Onsager's bound with moving nuclei: two of charge 6 and mass 1, with three of charge −1

In the 3D continuum and in atomic units, two particles of mass 1 and charge 6 and three of mass 1 and charge −1 interact by Coulomb forces alone. No exchange symmetry is imposed. Bound E, the bottom of the spectrum at zero total momentum.

Final and intermediate bounds are rounded outwards (lower ones down, upper ones up), with their coefficients rounded in the safe direction. Gaps come from the printed bounds.

1. Equal shares. Drop the repulsions, and let each particle split its kinetic energy equally among its attractive pairs. Each of the 6 pairs is a hydrogen atom, ak² − 6/r ≥ −36/(4a), where k is conjugate to r and a = 1/6 + 1/4 = 5/12. So E ≥ −216/(4·(5/12)) = −129.6.

2. Tuned shares. Write the momenta as Q/2 + uᵢ for the positive particles and −Q/3 + vⱼ for the negative ones, where Σ uᵢ = Σ vⱼ = 0. Let S = Σ uᵢ² and S′ = Σ vⱼ². The commutators of rᵢⱼ with uᵢ, −vⱼ and Q are 1/2, 2/3 and 1 times the canonical one. The kinetic energy is S/2 + S′/2 + 5Q²/12. Since (1/2)·0.51 + (2/3)·0.624 + 0.329 = 1, k = 0.51uᵢ − 0.624vⱼ + 0.329Q is conjugate to rᵢⱼ, and Σ k² ≤ 0.7803S + 0.77876S′ + 0.64945Q². With a = 0.640, aΣ k² is at most the kinetic energy, term by term, so E ≥ −216/(4·0.640) = −675/8 ≥ −84.38.

3. Onsager's argument. Split 1/r = w + s with s = δ/(e^(δr) − 1). At wavenumber cδ, w's Fourier transform is proportional to 1/c² − Σ 2n/(n² + c²)², which is positive (Mathieu). So Σ qᵢqⱼw ≥ 0 with i = j included, and w(0) = δ/2. The w terms of all pairs are at least −(2·36 + 3)δ/4. Of the s terms keep only the attractions, with the last step's a and Hulthén's ak² − 6s ≥ −(6 − aδ)²/(4a):
E ≥ −6(6 − 0.640δ)²/(4·0.640) − 75δ/4 ≥ −84.38 − 3δ/4 − 0.96δ². No δ > 0 gains anything.

4. A trial state. Form two separate atoms. In a product of e^(−ζr) about a nucleus, the recoil's cross terms vanish, and the reduced mass is 1/2. Each pair repels by 5ζ/8.
With one particle attached, the energy ζ² − 6ζ is −9 at ζ = 3.
With two particles attached, the energy 2ζ² − 12ζ + 5ζ/8 is −8281/512 at ζ = 91/32.
So E ≤ −9 − 8281/512 = −12889/512 ≤ −25.17.

Result: −84.38 ≤ E ≤ −25.17. Relative to the trial state's total binding, 25.17, the gaps are 415% (equal shares) and 235% (tuned shares).

Second case. Two particles of mass 4 and charge 6 and three of mass 1 and charge −1 interact by Coulomb forces alone.

1. Equal shares. Each of the 6 pairs is a hydrogen atom, ak² − 6/r ≥ −36/(4a), where k is conjugate to r and a = 1/24 + 1/4 = 7/24. So E ≥ −216/(4·(7/24)) = −1296/7 ≥ −185.2.

2. Tuned shares. The kinetic energy is S/8 + S′/2 + 11Q²/48. Since (1/2)·0.324 + (2/3)·0.793 + 116/375 = 1, k = 0.324uᵢ − 0.793vⱼ + (116/375)Q is conjugate to rᵢⱼ, and Σ k² ≤ 0.31493S + 1.2577S′ + 0.57413Q². With a = 0.396, aΣ k² is at most the kinetic energy, term by term, so E ≥ −216/(4·0.396) = −1500/11 ≥ −136.4.

3. Onsager's argument. The w terms of all pairs are at least −(2·36 + 3)δ/4.
E ≥ −6(6 − 0.396δ)²/(4·0.396) − 75δ/4 ≥ −136.4 − 3δ/4 − 0.594δ². No δ > 0 gains anything.

4. A trial state. Form two separate atoms. In a product of e^(−ζr) about a nucleus, the recoil's cross terms vanish, and the reduced mass is 0.8. Each pair repels by 5ζ/8.
With one particle attached, the energy 5ζ²/8 − 6ζ is −14.4 at ζ = 4.8.
With two particles attached, the energy 5ζ²/4 − 12ζ + 5ζ/8 is −25.878125 at ζ = 4.55.
So E ≤ −14.4 − 25.878125 ≤ −40.2.

Result: −136.4 ≤ E ≤ −40.2. Relative to the trial state's total binding, 40.2, the gaps are 361% (equal shares) and 239% (tuned shares).